An exciton in a spherical nanocrystal with an ionized donor

An electron (1) and a hole (2) have the mass ratio m₂/m₁ = 1. In excitonic units, without image forces, H = −0.25∇₁² − 0.25∇₂² − 2/r₁ + 2/r₂ − 1/r₁₂, in the continuum ball r < 1.5, with ψ = 0 at its wall. Enclose E, the lowest L = 0 level.

Bounds are rounded outwards (lower ones, floors and orbital energies down, and upper ones and Ritz values up). Gaps and differences come from the printed numbers.

With T₁ and T₂ the kinetic terms, 0.3T₁ + 0.3T₂ − 1/r₁₂ is hydrogen-like with 1/μ = 0.3, so it's at least −μ/2 ≥ −1.667. The rest, with 0.7T₁ and 0.7T₂, has independent particles. Their orbitals, bounded by local energies and named as in hydrogen, put floors under the first levels. The last column is an estimate from above, from the largest basis below.
level | orbitals | their energies | floor | Ritz value
1 | 1s 1s | −5.715, 3.390 | −3.992 | −1.423
2 | 1s 2s | −5.715, 6.652 | −0.730 | 2.396
3 | 2s 1s | −1.102, 3.390 | 0.621 | 2.499
4 | 2p 2p | −1.262, 3.866 | 0.937 | 3.234
5 | 3d 3d | 0.297, 4.689 | 3.319 | 5.879
Given a floor ρ under level 2, Temple's inequality is E ≥ ⟨H⟩ − variance/(ρ − ⟨H⟩) for ⟨H⟩ < ρ. Lehmann's method optimizes it, and can use any later floor that exceeds the previous level's Ritz value, as at levels 2 and 5.

Let x₁, x₂ and x₁₂ be the distances in units of the radius. Trial functions are (1 − x₁)(1 − x₂) times a polynomial Q in them.
Q = 1 has, in the unit ball, ⟨−½∇₁²⟩ = 5, ⟨−½∇₂²⟩ = 5, ⟨1/x₁⟩ = 5/2, ⟨1/x₂⟩ = 5/2 and ⟨1/x₁₂⟩ = 25/14. In H these count 2/9, 2/9, −4/3, 4/3 and −2/3 times. So ⟨H⟩ ≈ 1.1111 + 1.1111 − 3.3333 + 3.3333 − 1.1905, and E ≤ 1.032. That is above the floor −0.730, so Temple's bound is void.
Q = −1 + 2x₁ − x₂ has ⟨−½∇₁²⟩ = 31/3, ⟨−½∇₂²⟩ = 19/3, ⟨1/x₁⟩ = 4, ⟨1/x₂⟩ = 2 and ⟨1/x₁₂⟩ = 182/99. So ⟨H⟩ ≈ 2.2963 + 1.4074 − 5.3333 + 2.6667 − 1.2256, and E ≤ −0.188. That is above the floor −0.730, so Temple's bound is void.
Q = −4 + 12x₁ − 6x₂ + x₁₂ − 10x₁² + 5x₁x₂ + x₂² + x₁x₁₂ + x₂x₁₂ − x₁₂² has ⟨−½∇₁²⟩ ≈ 12.7810, ⟨−½∇₂²⟩ ≈ 5.54050, ⟨1/x₁⟩ = 711543/144982, ⟨1/x₂⟩ = 597359/289964 and ⟨1/x₁₂⟩ ≈ 2.05970. So ⟨H⟩ ≈ 2.8402 + 1.2312 − 6.5437 + 2.7468 − 1.3731, and E ≤ −1.098. With variance 7.605, Temple subtracts 7.605/0.3686: E ≥ −21.8, which is weaker than level 1's floor.

All Q up to a given degree, with gaps relative to ⟨1/r₁₂⟩ ≈ 1.35:
degree | functions | level whose floor is used | Lehmann lower | Ritz upper | relative gap | seconds, given the integrals
0 | 1 | – | no bound | 1.032 | – | 0.003
1 | 4 | – | no bound | −0.390 | – | 0.003
2 | 10 | 2 | −21 | −1.11 | 15 | 0.007
3 | 20 | 2 | −5.5 | −1.365 | 3.1 | 0.008
4 | 35 | 2 | −2.02 | −1.4161 | 0.45 | 0.01
5 | 56 | 5 | −1.4317 | −1.42247 | 0.0068 | 0.02
7 | 120 | 5 | −1.423119 | −1.4230615 | 4.3e-5 | 0.02
9 | 220 | 5 | −1.4230687 | −1.4230635 | 3.9e-6 | 0.06
The first of these printed bounds to beat the floor −3.992 is at degree 4.

At degree 5, keeping only some powers of x₁₂, with the best Ritz value standing for E:
powers | functions | Lehmann | Ritz | E − Lehmann | Ritz − E
0 only | 21 | −2.06 | −1.385 | 0.64 | 0.038
0, 2, 4 | 34 | −1.56 | −1.4137 | 0.14 | 0.0094
0, 1 | 36 | −1.63 | −1.4192 | 0.21 | 0.0039

The best function's kinetic energies are 4.100 and 1.263, and the central charge contributes −8.061 and 2.628 (uncertified). As the radius varies:
radius | lower | upper
0.9 | 1.97532 | 1.97533
1.2 | −0.33684 | −0.33682
1.5 | −1.42307 | −1.42306
So E changes sign between 0.9 and 1.2.